Is there a complete gap above band 4 of a rectangular lattice with plane group p2gg?

An atom in the infinite continuum has H = −∇² + V with

V = 3 sin x sin 2y − 4 cos x cos 3y.

The coordinates are the phases bᵢ·r of the cell's reciprocal basis, so ∇² = ∂x² + 0.5∂y², with energies in units of ħ²b₁²/2m. Reciprocal vectors G = (h, j) have integer entries, and |G|² = h² + 0.5j². Bound Δ = min E₅(k) − max E₄(k), over the whole Brillouin zone of the primitive cell.

Bounds are rounded outwards (lower ones down, upper ones up), and squared distances are rounded up. Percentages and bounds on Δ come from the printed numbers, unless marked “before rounding” or “by slope”.

Term by term V ≥ −(3×1 + 4×1) = −7, and subdividing the cell proves V ≥ v = −4.81. Treated as separate oscillators (uncertified), the wells give Δ ≈ 0.60.

well at (in units of π) | per primitive cell | V | curvatures κ | quanta √(2κ) | lowest level
(0.19, 0.68) | 4 | −4.81 | 4.46, 18.1 | 2.99, 6.02 | −0.31
(0, 0) | 2 | −4.00 | 2.81, 19.2 | 2.37, 6.20 | 0.29

Symmetry and time reversal leave 1/4 of the zone, a quadrilateral with corners Γ = (0, 0), Y = (0, 1/2), X = (1/2, 0) and S = (1/2, 1/2), where |k|² ≤ 3/8. Plane waves up to a cutoff give upper bounds. On the rest H(k) ≥ d(G) = (|G| − |k|max)² − 4.81. If every d exceeds −0.2, subtracting Σ V|G⟩⟨G|V/(d + 0.2) over them (Schur) gives a lower matrix, whose levels below −0.2 are lower bounds at every k. Where a coarse search puts the edges, the two matrices give:

G² up to | waves | least d | E₄ at Γ | E₅ at Γ
2 | 11 | (√3 − 0.612)² − 4.81 ≈ −3.6 | ≤ 0.001, no lower bound | ≤ 0.314, no lower bound
5.5 | 27 | (√6 − 0.612)² − 4.81 ≈ −1.4 | ≤ −0.525, no lower bound | ≤ 0.036, no lower bound
11 | 51 | (√12 − 0.612)² − 4.81 ≈ 3.3 | [−1.087, −0.817] | [−0.487, −0.285]
22 | 101 | (√24 − 0.612)² − 4.81 ≈ 13.6 | [−0.9005, −0.8953] | [−0.3332, −0.3313]
40.5 | 183 | (√41 − 0.612)² − 4.81 ≈ 28.7 | [−0.898400, −0.898373] | [−0.332457, −0.332392]

With 183 waves, the symmetry points and corners show that Δ ≤ −0.332 + 0.899 = 0.567:

k | levels for V = 0 | lower bands, roughly | E₄ | E₅
Γ | 0, 1/2 (×2), 1 (×2) | −1.26, −1.09, −1.06 | [−0.899, −0.898] | [−0.333, −0.332]
Y | 1/8 (×2), 9/8 (×6) | −1.21, −1.21, −0.95 | [−0.947, −0.946] | [−0.288, −0.287]
X | 1/4 (×2), 3/4 (×4) | −1.11, −1.11, −1.06 | [−1.064, −1.063] | [−0.313, −0.312]
S | 3/8 (×4), 11/8 (×4) | −1.10, −1.10, −1.08 | [−1.084, −1.083] | [−0.309, −0.308]

In between, use that H(k) − |k|² is affine in k. Cut the domain into six cells and freeze the four lowest states of each centre. Their top Ritz value is at least E₄ and convex in k, so the corners prove E₄ ≤ −0.834:

corners | top Ritz value there
Γ, Y, (1/4, 1/4) | −0.841, −0.884, −0.920
Γ, (1/4, 0), (1/4, 1/4) | −0.834, −0.955, −0.949
(1/4, 0), X, (1/4, 1/4) | −0.961, −1.017, −0.950
(1/4, 1/4), Y, (1/4, 1/2) | −0.940, −0.885, −0.971
(1/4, 1/4), (1/4, 1/2), S | −0.959, −0.973, −1.036
(1/4, 1/4), X, S | −0.945, −1.002, −1.025

For E₅, cut the domain afresh, and in each cell add to the lower matrix a large multiple of the projector on the centre's four lowest states. That has rank four, so the least eigenvalue μ is still at most E₅. For any point c, μ − |k − c|² is concave in k, so its least value at the corners bounds the whole cell. With rounded entries this gives E₅ ≥ −0.383:

corners | μ there | c | squared distance to c | least difference
Γ, Y, (1/4, 1/4) | −0.351, −0.316, −0.353 | (0.1, 0.18) | 0.027, 0.062, 0.025 | −0.378
Γ, (1/4, 0), (1/4, 1/4) | −0.372, −0.338, −0.334 | (0.07, 0.07) | 0.008, 0.035, 0.049 | −0.383
(1/4, 0), X, (1/4, 1/4) | −0.336, −0.346, −0.333 | (0.39, 0.11) | 0.026, 0.019, 0.030 | −0.365
(1/4, 1/4), Y, (1/4, 1/2) | −0.334, −0.325, −0.312 | (0.14, 0.36) | 0.019, 0.030, 0.022 | −0.355
(1/4, 1/4), (1/4, 1/2), S | −0.332, −0.311, −0.340 | (0.39, 0.39) | 0.030, 0.026, 0.019 | −0.362
(1/4, 1/4), X, S | −0.344, −0.345, −0.339 | (0.43, 0.24) | 0.033, 0.034, 0.039 | −0.379

Conversely, E₄ ≥ −0.89840 at Γ and E₅ ≤ −0.332392 there too, so Δ ≤ 0.566008. The slack is the distance to that, as a share of its size. Now bisect the worst cell repeatedly, each half keeping its parent's bound if that is better. Here the corner values and distances aren't rounded. For comparison, the last column uses only that √(E + 4.81) has slope at most 1 in k, with at least as many cells.

cells | max E₄ ≤ | min E₅ ≥ | Δ ≥ | slack | time | Δ ≥, by slope
2 + 2 | −0.709 | −0.514 | 0.195 | 66% | 38 ms | −2.262
6 + 6 | −0.834 | −0.380 | 0.454 | 20% | 0.1 s | −1.001
24 + 24 | −0.896 | −0.344 | 0.552 | 2.5% | 0.7 s | −0.207
100 + 100 | −0.89837 | −0.33250 | 0.56587 | 0.024% | 2.7 s | 0.206

So 0.56587 ≤ Δ ≤ 0.566008, and the gap is complete. Before rounding, the cutoff's uncertainty in the two levels behind the upper bound makes up 72% of this interval. Discarding the cells whose bounds rule them out puts the maximum within 0.019 of Γ and the minimum within 0.19 of Γ, up to symmetry. The oscillator estimate is about 1.1 times the gap.

The same proof at other depths gives:

V scaled by | max E₄ | min E₅ | Δ
0.25 | [0.825, 0.826] | [0.815, 0.816] | [−0.011, −0.009]
0.5 | [0.359, 0.360] | [0.604, 0.605] | [0.244, 0.246]
0.75 | [−0.238, −0.235] | [0.176, 0.177] | [0.411, 0.415]
1 | [−0.89840, −0.89837] | [−0.33250, −0.332392] | [0.56587, 0.566008]

The gap opens between 0.25 and 0.5 times this depth.